The first electron miniband of a nonpolar ZnO/MgZnO superlattice with six layers in 7.1 nm

At zero in-plane momentum, an electron's envelope u(z) has H = −(d/dz) p (d/dz) + V, with p = (38.1/m) meV nm² for a relative mass m. These model layers repeat without end:

layer | material | d (nm) | V (meV) | m
1 | Mg0.3Zn0.7O | 0.5 | 420 | 0.3
2 | ZnO | 1.5 | 0 | 0.24
3 | Mg0.3Zn0.7O | 0.8 | 420 | 0.3
4 | ZnO | 2 | 0 | 0.24
5 | Mg0.3Zn0.7O | 0.8 | 420 | 0.3
6 | ZnO | 1.5 | 0 | 0.24

Enclose miniband 1 for all Bloch vectors, in meV.

All bounds are rounded outwards (lower ones down, upper ones up). Widths, gaps and percentages come from the printed bounds.

A free (Neumann) cut lets u jump, so it can only lower the levels. A hard (Dirichlet) one forces u = 0, and can only raise them. Neither leaves any dependence on the Bloch vector. Cutting all six interfaces leaves boxes with levels V + p(jπ/d)², from j = 0 if free and j = 1 if hard. Here p ≈ 127.0, 158.75, 127.0, 158.75, 127.0, 158.75 and pπ²/d² ≈ 5014, 696.4, 1958, 391.7, 1958, 696.4. Rounded outwards, the free levels start 0, 0 and the hard ones 392, 697.

Cutting through the middles of layers 1, 3 and 5 leaves three wells.

between layers | lowest free levels ≥ | lowest hard levels ≤
1 and 3 | 106.4 | 320.5
3 and 5 | 92.2, 404.1 | 193.4, 782.6
5 and 1 | 106.4 | 320.5

Sorted, these put miniband 1 in [92.2, 193.4] and miniband 2 above 106.4, which doesn't separate them.

Each level is certified by a count. A layer's solution with end values u and w gives ⟨H − E⟩ = a(u² + w²) − 2buw, where q = √(|E − V|/p), a = pq cot qd and b = pq/sin qd (hyperbolic if E < V). Adding these forms gives an exact Schur complement, a cyclic matrix in which neighbouring interfaces couple by −b (the last by +b if u is antiperiodic). So the levels below E number Σ ⌊qd/π⌋, over layers with E > V, plus that matrix's negative pivots (Wittrick–Williams).

By Floquet theory the bottom of miniband 1 is the first periodic level. At E = 100.1, with p and q unrounded in the later columns:

layer | E − V | q | qd | a | b
1 | −319.9 | 1.5871 | 0.794 | 305.205 | 229.178
2 | 100.1 | 0.7941 | 1.191 | 50.304 | 135.725
3 | −319.9 | 1.5871 | 1.270 | 236.101 | 122.949
4 | 100.1 | 0.7941 | 1.588 | −2.187 | 126.078
5 | −319.9 | 1.5871 | 1.270 | 236.101 | 122.949
6 | 100.1 | 0.7941 | 1.191 | 50.304 | 135.725

From the interface before layer 1, the diagonal is 355.509, 355.509, 286.405, 233.914, 233.914, 286.405 and the corner entry −135.725. These rounded entries have pivots 356, 208, 198, 157, 133, 0.81, of the same signs as the exact ones, so the count is 0 + 0 = 0 and the bottom is above 100.1.

The top of miniband 1 is the first antiperiodic level. At E = 120.7:

layer | E − V | q | qd | a | b
1 | −299.3 | 1.5352 | 0.768 | 302.03 | 230.67
2 | 120.7 | 0.8720 | 1.308 | 37.25 | 143.35
3 | −299.3 | 1.5352 | 1.228 | 231.54 | 124.90
4 | 120.7 | 0.8720 | 1.744 | −24.21 | 140.52
5 | −299.3 | 1.5352 | 1.228 | 231.54 | 124.90
6 | 120.7 | 0.8720 | 1.308 | 37.25 | 143.35

From the interface before layer 1, the diagonal is 339.28, 339.28, 268.79, 207.33, 207.33, 268.79 and the corner entry 143.35. These rounded entries have pivots 339, 182, 156, 107, 23.5, −1.6, of the same signs as the exact ones, so the count is 0 + 1 = 1 and the top is below 120.7.

Bisecting on the same count gives the levels for each choice of cut:

cut at | bottom ≥ | top ≤ | excess over the last row's width | time
every interface | 0 | 392 | 1817% | –
every barrier | 92.2 | 193.4 | 395% | 0.2 s
middle of layer 1 only | 100.17 | 120.62 | none to these digits | 0.1 s on average
middle of layer 2 only | 99.7 | 121.5 | 6.6% | –
middle of layer 3 only | 99.0 | 126.5 | 34% | –
middle of layer 4 only | 100.1 | 129.8 | 45% | –
middle of layer 5 only | 99.0 | 126.5 | 34% | –
middle of layer 6 only | 99.7 | 121.5 | 6.6% | –
no cut | 100.17 | 120.62 | – | 43 ms

The free cut in layer 3 loses about 1.2 at the bottom. Adding γu² just after it and subtracting γu² just before it changes nothing in the uncut crystal, but makes the bound 99.88 at γ = 12, 100.17 at γ = 24 and 98.71 at γ = 48 meV nm. These γ are chosen from the uncut crystal's edge state, as about half, once and twice its p(du/dz)/u ≈ 23.8 there.

With no cut, the bottom is also at most 100.18 and the top at least 120.61, so the width lies in [20.43, 20.45]. Miniband 2 starts in [129.78, 129.79], so the gap above lies in [9.16, 9.18].